Weighted Anderson clusters for a spin-½ Heisenberg strip with three sites, one square and five hexagons per cell

Each cell n ∈ ℤ has spins aₙ, bₙ and cₙ of length ½ (ħ = 1), and

H = Σₙ [aₙ·bₙ + aₙ·aₙ₊₁ + bₙ·bₙ₊₁ + bₙ·cₙ₊₁ + cₙ·aₙ₊₂].

Bound the ground-state energy per cell, e, by sharing each coupling among its copies in a finite cluster, equally and then optimally.

Gaps and percentage ranges come from the printed, rounded bounds, and the ranges are rounded outwards (lower ends down, upper ends up).

If the translates of K add up to H, then e is at least K's lowest level. All bounds are verified and rounded outwards. On the consecutive sites b₁, c₁, a₂, b₂, c₂, a₃ (written b₁…a₃), equal shares give

K = a₂·b₂ + a₂·a₃ + b₁·b₂ + b₁·c₂ + c₁·a₃.

The sectors of K begin at −2.494 for total spin 0 (5 multiplets), −2.002 for 1 (9), −0.616 for 2 (5) and 1.25 for 3 (1). The lowest is a root of 256λ⁴ + 768λ³ + 96λ² − 592λ − 63. So e ≥ −2.494.

On a₁…a₃, equal shares give

K = (1/2) (a₁·b₁ + a₂·b₂ + a₁·a₂ + a₂·a₃) + b₁·b₂ + b₁·c₂ + c₁·a₃.

The sectors of K begin at −2.330 for total spin ½ (14 multiplets), −1.744 for 3/2 (14), −0.524 for 5/2 (6) and 1.25 for 7/2 (1). So e ≥ −2.330.

The lowest multiplet has ⟨a₁·b₁⟩ = −0.26 and ⟨a₂·b₂⟩ = −0.39; ⟨a₁·a₂⟩ = −0.54 and ⟨a₂·a₃⟩ = −0.14. To first order, moving part of a positive coupling to a copy with a higher mean raises the level. Optimizing and rounding gives

K = 0.8 a₁·b₁ + 0.2 a₂·b₂ + 0.1 a₁·a₂ + 0.9 a₂·a₃ + b₁·b₂ + b₁·c₂ + c₁·a₃.

The sectors of K begin at −2.225 for total spin ½, −2.085 for 3/2, −0.638 for 5/2 and 1.25 for 7/2. So e ≥ −2.225.

Matrix-product states of bond dimension χ give e ≤ −1.419 (χ = 2), −1.631 (χ = 4), −1.722 (χ = 8), −1.738 (χ = 16), −1.743 (χ = 32) and −1.744 (χ = 48). For 11 of the 23 clusters tried, picked by their results, the table has the lower bound with equal shares, that level's total spin, and the bound with optimized shares. A gap is the distance to −1.744 as a fraction of |e| ≈ 1.744.

cluster | spins | states | equal shares | total spin | gap | optimized | gap | time
b₁…a₃ | 6 | 64 | −2.494 | 0 | 43% | −2.494 | 43% | 0.01 s
c₁…c₃ | 7 | 128 | −2.139 | degenerate | 23% | −2.139 | 23% | 0.01 s
b₁…c₃ | 8 | 256 | −2.100 | 1 | 20% | −2.040 | 17% | 0.06 s
b₁…a₄ | 9 | 512 | −1.919 | 3/2 | 10% | −1.906 | 9.3% | 0.04 s
a₁…a₄ | 10 | 1024 | −1.969 | 1 | 13% | −1.904 | 9.2% | 0.2 s
b₁…b₄ | 10 | 1024 | −1.969 | 1 | 13% | −1.904 | 9.2% | 0.2 s
c₁…c₄ | 10 | 1024 | −2.027 | 0 | 16% | −1.937 | 11% | 0.2 s
b₁…c₄ | 11 | 2048 | −1.931 | ½ | 11% | −1.891 | 8.4% | 0.3 s
b₁…a₅ | 12 | 4096 | −1.942 | 0 | 11% | −1.874 | 7.5% | 1 s
a₁…a₅ | 13 | 8192 | −1.935 | ½ | 11% | −1.855 | 6.4% | 0.7 s
b₁…c₅ | 14 | 16384 | −1.876 | 1 | 7.6% | −1.828 | 4.8% | 3 s

So −1.828 ≤ e ≤ −1.744. The lower bound comes from the row b₁…c₅, whose shares are listed below. Optimized, b₁…a₅ already beats the −1.876 of 14 spins with equal shares.

On b₁…c₅, the rounded shares below, listed from left to right, prove e ≥ −1.828. At the optimum, some state of the lowest level gives all copies of a term one mean. The means are uncertified.

term | copies' means at equal shares | new shares | common mean at the optimum | trial state
aₙ·bₙ | −0.38, −0.24, −0.27, −0.37 | 0.13, 0.33, 0.47, 0.07 | −0.310 | −0.309
aₙ·aₙ₊₁ | −0.39, −0.28, −0.33 | 0.16, 0.48, 0.36 | −0.319 | −0.308
bₙ·bₙ₊₁ | −0.35, −0.27, −0.26, −0.39 | 0.16, 0.32, 0.35, 0.17 | −0.315 | −0.308
bₙ·cₙ₊₁ | −0.50, −0.35, −0.55, −0.45 | 0.2, 0.3, 0.24, 0.26 | −0.446 | −0.409
cₙ·aₙ₊₂ | −0.46, −0.40, −0.47 | 0.25, 0.54, 0.21 | −0.438 | −0.409

The classical energy is −1.25, so fluctuations deepen it by 39.5 to 46.3%. Linear spin-wave theory gives −1.7030, above [−1.828, −1.744].

With coupling J on cₙ·aₙ₊₂, the cluster a₁…a₃ has these rounded best shares. The upper bounds use χ ≤ 16.

J | equal-share bound | shares of aₙ·bₙ | aₙ·aₙ₊₁ | e ≥ | e ≤
0.25 | −1.810 | 0.7, 0.3 | 0.4, 0.6 | −1.792 | −1.508
0.5 | −1.975 | 0.75, 0.25 | 0.25, 0.75 | −1.934 | −1.567
1.5 | −2.696 | 1, 0 | 0, 1 | −2.537 | −1.970
2 | −3.066 | 1, 0 | 0, 1 | −2.867 | −2.249